Inner projections for two charged anyons with statistics parameter 1/3 in a trap

Two anyons in a plane gain the phase exp(iπα), α = 1/3, on exchange, and their wavefunction vanishes at contact. They have H = ½(p₁² + p₂² + r₁² + r₂²) + V in oscillator units, with V = 0.8/r at distance r. E is the lowest level with relative angular momentum α and an unexcited centre of mass.

Bounds are rounded outwards (lower ones down, upper ones up). Gaps come from the printed numbers.

Write the state as f(r) times the free r^(1/3) exp(−r²/4). On f, H = 7/3 + K + V, and means ⟨…⟩ have the weight r^(5/3) exp(−r²/2). Here Krᵏ = k rᵏ − k(k + 2/3) rᵏ⁻², so Kr = −(5/3)/r + r and Kr² = −16/3 + 2r². Its levels are 0, 2, 4, … ⟨Krᵏ⟩ = 0 and ⟨r⟩ = μ = √2 Γ(11/6)/Γ(4/3) ≈ 1.489719 give ⟨r⁻¹⟩ = (3/5)μ, ⟨r²⟩ = 8/3, ⟨r³⟩ = (11/3)μ, ⟨r⁴⟩ = 112/9 and ⟨r⁵⟩ = (187/9)μ.

Schwarz's inequality gives V ≥ |g⟩⟨g|/⟨g²/V⟩ for any g. Choosing g = (K − ε)f makes this weaker repulsion solvable: it lifts as many of K's levels above ε as the quadratic form G = ⟨fg⟩ + ⟨g²/V⟩ has negative directions. Try f = 1 + (12/25)r, with Kf = −(4/5)/r + (12/25)r and 1/V = r/0.8:
⟨f²⟩ = ⟨1 + (24/25)r + (144/625)r²⟩ = 1 + (24/25)μ + 384/625 = 1009/625 + (24/25)μ
⟨f Kf⟩ = ⟨−(4/5)/r − 48/125 + (12/25)r + (144/625)r²⟩ = −(12/25)μ − 48/125 + (12/25)μ + 384/625 = 144/625
⟨rf²⟩ = ⟨r + (24/25)r² + (144/625)r³⟩ = μ + 64/25 + (528/625)μ = 64/25 + (1153/625)μ
⟨rf Kf⟩ = ⟨−4/5 − (48/125)r + (12/25)r² + (144/625)r³⟩ = −4/5 − (48/125)μ + 32/25 + (528/625)μ = 12/25 + (288/625)μ
⟨r(Kf)²⟩ = ⟨(16/25)/r − (96/125)r + (144/625)r³⟩ = (48/125)μ − (96/125)μ + (528/625)μ = (288/625)μ.
So G ≈ 1.0885 − 5.9607ε + 6.6353ε², negative from 0.255 to 0.643. Hence E − 7/3 ≥ 0.643. This f has the exact cusp, so (K + V)f = 48/125 + (12/25)r, with mean 0.65299 and variance 0.00422. Temple's bound with the free level 2 is 0.649.

At ε = 0.65, one level must be lifted:
f = 1 + 0.44r − 0.021r²
g ≈ −0.733333/r − 0.538 + 0.154r − 0.02835r² (used unrounded)
⟨fg⟩ ≈ ⟨−0.73333/r − 0.86067 − 0.06732r + 0.050708r² − 0.015708r³ + 0.00059535r⁴⟩ ≈ −1.5596
⟨g²/V⟩ ≈ ⟨0.67222/r + 0.98633 + 0.079472r − 0.15516r² + 0.067776r³ − 0.010915r⁴ + 0.0010047r⁵⟩ ≈ 1.5573.
G ≈ −0.0023 < 0, so E − 7/3 ≥ 0.65. Bazley's projection on 1, 2, 4, 8 and 16 of K's eigenfunctions gives 0.537, 0.594, 0.622, 0.635 and 0.6428.

Building f from the first n of 1, r, r², …, with Rayleigh–Ritz in the same, encloses E − 7/3. Gaps are relative to V's shift of this level, about 0.651.
n | lower | upper | gap | time
2 | 0.6489 | 0.6514 | 0.38% | 8 ms
3 | 0.65087 | 0.65101 | 0.022% | 10 ms
4 | 0.6509842 | 0.6509932 | 0.0014% | 10 ms
6 | 0.650992519 | 0.650992584 | 1.0×10⁻⁵% | 20 ms
So 2.984325852 ≤ E ≤ 2.984325918.